Weighted cluster bounds for the t–J–V model on the lattice of corner-sharing octahedra at n = 7/9

Spin-½ electrons move on an infinite three-dimensional lattice with sites A, B and C in each cell, and the operators c are projected so that no site is doubly occupied. Each cell's bonds, with the far end's cell offset in brackets, are A–B, A–C, B–C, A–B(1,0,0), A–C(1,0,0), B–A(0,1,0), B–C(0,1,0), C–A(0,0,1), C–B(0,0,1), A–C(1,0,−1), A–B(1,−1,0), B–C(0,1,−1). Each site has eight bonds.

  H = Σ_bonds [−t T_ij + V n_i n_j + J(S_i·S_j − (1/4) n_i n_j)],

with T_ij = Σ_σ (c†_iσ c_jσ + h.c.), n_i = n_i↑ + n_i↓ and S_i the spin at i. Here t = 1, V = 0.5 and J = 0.3. There are n = 7/9 electrons per site, or 7/3 per cell, and e is the ground-state energy per site. How well do clusters of 2 to 10 sites bound e from below?

Bounds are rounded outwards (lower ones down, upper ones up), and a tiny safety margin can shift even round values. Unless stated otherwise, gaps and percentages come from the printed numbers.

Single bonds. First write H as a sum of two-site operators h.
  12 per cell: h = −T_12 + 0.3 S_1·S_2 + 0.425 n_1 n_2. With N = 0 to 2 electrons the lowest levels are 0, −1 and 0.2.
A bond holds N = 14/9 on average, and the cheapest mixture has N = 1 and 2, with weights 4/9 and 5/9, so e ≥ 4 × [4/9 × (−1) + 5/9 × (0.2)] ≥ −1.3334.

Upper bounds come from trial states. Uncorrelated sites, filled at random, have energy 833/810. A Fermi sea with one fixed spin direction on each site in a doubled cell (hardly any net spin, densities that differ by up to 0.46 on equivalent sites) gives e ≤ 0.3983. Separate rods holding 9/16 of the bonds, in matrix-product states of bond dimension 120, give e ≤ 0.2639. A gap is the distance from a lower bound to 0.2639, relative to the energy 833/810 − 0.2639 ≈ 0.7645 gained over the uncorrelated sites.

Anderson's clusters. Averaging a ground state over the lattice's symmetries keeps its energy and gives equivalent terms equal means. All sites are equivalent. So if a cluster operator h has the same total coefficient, for each type of term, as one cell of H − μ Σ n_i, then 3e − (7/3)μ = ⟨h⟩, which is at least the lowest level λ of h over all sectors of particle number and Sᶻ. Each bound has its own best μ, and a cluster's means refer to a mixture of the lowest states of h with the right density. The table gives the lower bound on e when each total is shared equally, and when the shares are optimized. Sites are named by position, so B100 is site B of cell (1,0,0).
row | sites | shape | bonds | largest sector | equal weights | optimized | gap | seconds
(a) | A000 B000 C000 | triangle | 3 | 6 | −1.1334 | −1.1334 | 183% | <0.1
(b) | A011 B101 C110 A111 | two triangles | 5 | 12 | −0.9867 | −0.7706 | 135% | <0.1
(c) | A011 B101 C110 A111 B111 | four triangles | 8 | 30 | −0.6886 | −0.5137 | 102% | 0.1
(d) | A011 B101 C110 A111 B111 C111 | eight triangles | 12 | 90 | −0.3512 | −0.3512 | 80% | <0.1
(e) | A011 B011 B101 C110 A111 B111 C111 | eight triangles, one dangling site | 13 | 210 | −0.4871 | −0.3384 | 79% | 0.4
(f) | A011 B011 C011 B101 C110 B111 C111 | five triangles | 11 | 210 | −0.7641 | −0.4387 | 92% | 0.5
(g) | A011 B011 A021 B101 C110 A111 B111 C111 | eight triangles, four 4-rings | 15 | 560 | −0.4841 | −0.3255 | 77% | 1
(h) | A010 A011 B100 B101 A110 B110 C110 A111 | six triangles | 13 | 560 | −0.6920 | −0.3692 | 83% | 1
(i) | A011 A012 B101 B102 C110 A111 B111 C111 A112 | ten triangles | 17 | 1680 | −0.6166 | −0.2897 | 72% | 2
(j) | A010 A011 B100 B101 A110 B110 C110 A111 B111 | eight triangles | 16 | 1680 | −0.5724 | −0.2949 | 73% | 2
(k) | A011 A012 B101 B102 C110 A111 B111 C111 A112 B112 | twelve triangles | 20 | 4200 | −0.5353 | −0.2574 | 68% | 5
With equal weights (e), (f), (g), (h), (i), (j) and (k) each lose to some smaller cluster. Optimized, (e) with 7 sites beats every equal-weight row.

Number the sites as listed, from 1. Row (b) has bonds 12 13 23 24 34. Its optimized weights, at μ = 6.9, round to
  h = −10.52(T_12 + T_13 + T_24 + T_34)/4 − 1.48 T_23 + 4.95(S_1·S_2 + S_1·S_3 + S_2·S_4 + S_3·S_4)/4 − 1.35 S_2·S_3 + 5.94(n_1 n_2 + n_1 n_3 + n_2 n_4 + n_3 n_4)/4 − 0.84 n_2 n_3 − 8.49(n_1 + n_4)/2 − 12.21(n_2 + n_3)/2.
With 0, 1, 2, … electrons the lowest levels are about 0.00, −11.43, −18.407, −18.412, −18.413. The proved minimum gives e ≥ [−18.4126 + 6.9 × 7/3]/3 ≥ −0.7709. A separate certificate, not shown, has less rounded coefficients, and its own minimum over all particle numbers gives −0.7706.

Row (c) has bonds 12 13 15 23 24 34 35 45. Its optimized weights, at μ = 5.79, round to
  h = −8.56(T_12 + T_15 + T_24 + T_45)/4 − 3.44(T_13 + T_23 + T_34 + T_35)/4 + 3.51(S_1·S_2 + S_1·S_5 + S_2·S_4 + S_4·S_5)/4 + 0.09(S_1·S_3 + S_2·S_3 + S_3·S_4 + S_3·S_5)/4 + 6.54(n_1 n_2 + n_1 n_5 + n_2 n_4 + n_4 n_5)/4 − 1.44(n_1 n_3 + n_2 n_3 + n_3 n_4 + n_3 n_5)/4 − 17.27(n_1 + n_2 + n_4 + n_5)/4 − 0.1 n_3.
The levels are about 0.00, −8.93, −14.94, −15.054, −15.052, −14.03. The proved minimum gives e ≥ [−15.0543 + 5.79 × 7/3]/3 ≥ −0.5148. A separate certificate with less rounded coefficients gives −0.5137.

Row (i) has bonds 13 15 17 18 24 28 35 36 38 48 49 56 57 67 68 78 89. In its certificate, at μ = 5.36, h is the sum over rows of the coefficient times the average of the operators.
operators | equal share | mean at equal shares (uncertified) | optimized coefficient, rounded
T_ij, total −12:
  T_13, T_17, T_36, T_67 | 4/17 | 0.14 | −3.44
  T_15, T_35, T_56, T_57 | 4/17 | 0.48 | −2.77
  T_18, T_38, T_68, T_78 | 4/17 | 0.29 | −4.07
  T_24, T_49 | 2/17 | 0.15 | −0.07
  T_28, T_89 | 2/17 | 0.38 | −1.18
  T_48 | 1/17 | 0.55 | −0.47
S_i·S_j, total 3.6:
  S_1·S_3, S_1·S_7, S_3·S_6, S_6·S_7 | 4/17 | −0.34 | 0.61
  S_1·S_5, S_3·S_5, S_5·S_6, S_5·S_7 | 4/17 | −0.09 | −0.14
  S_1·S_8, S_3·S_8, S_6·S_8, S_7·S_8 | 4/17 | −0.02 | 1.91
  S_2·S_4, S_4·S_9 | 2/17 | −0.37 | 0.08
  S_2·S_8, S_8·S_9 | 2/17 | −0.06 | 0.86
  S_4·S_8 | 1/17 | −0.10 | 0.28
n_i n_j, total 5.1:
  n_1 n_3, n_1 n_7, n_3 n_6, n_6 n_7 | 4/17 | 0.68 | −0.47
  n_1 n_5, n_3 n_5, n_5 n_6, n_5 n_7 | 4/17 | 0.40 | −0.28
  n_1 n_8, n_3 n_8, n_6 n_8, n_7 n_8 | 4/17 | 0.32 | 4.12
  n_2 n_4, n_4 n_9 | 2/17 | 0.79 | −0.41
  n_2 n_8, n_8 n_9 | 2/17 | 0.33 | 1.38
  n_4 n_8 | 1/17 | 0.27 | 0.76
n_i, total −16.08:
  n_1, n_3, n_6, n_7 | 4/9 | 0.83 | −5.94
  n_2, n_9 | 2/9 | 0.93 | −1.12
  n_4 | 1/9 | 0.86 | −0.5
  n_5 | 1/9 | 0.54 | −0.96
  n_8 | 1/9 | 0.40 | −7.56
The levels are about 0.00, −8.50, −12.07, −13.10, −13.376, −13.349, −13.372, −13.377, −13.377, −11.87. The proved minimum gives e ≥ [−13.3774 + 5.36 × 7/3]/3 ≥ −0.2903. A separate certificate with less rounded coefficients gives −0.2897. Equal weights let ⟨n_2⟩ exceed ⟨n_8⟩ by 0.53, and the optimum brings both to about 0.78.

Reweighting (i) gains 0.3269, or 37% of its gap at equal weights. By the unrounded bounds of separate runs, reweighting only n_i gives 65% of that gain, only n_i n_j gives 64%, only S_i·S_j gives 48% and only T_ij gives 43%. Reweighting all but n_i gives 91%, all but n_i n_j gives 97%, all but S_i·S_j gives 92% and all but T_ij gives 87%.

The gap 0.5536 of (i) splits among the terms of H by the difference of their uncertified means:
term | coefficient per site | mean in the bound | in the best trial state | part of the gap
T_ij | −4 | 0.2792 | 0.1635 | 0.4628
S_i·S_j | 1.2 | −0.1304 | −0.0717 | 0.0704
n_i n_j | 1.7 | 0.5786 | 0.5906 | 0.0204

Result: −0.2574 ≤ e ≤ 0.2639, a gap of 68%. The lower bound comes from row (k), by a separate certificate that is not shown. The best mean-field energy found, 0.3983, is too high by 0.1344 to 0.6557.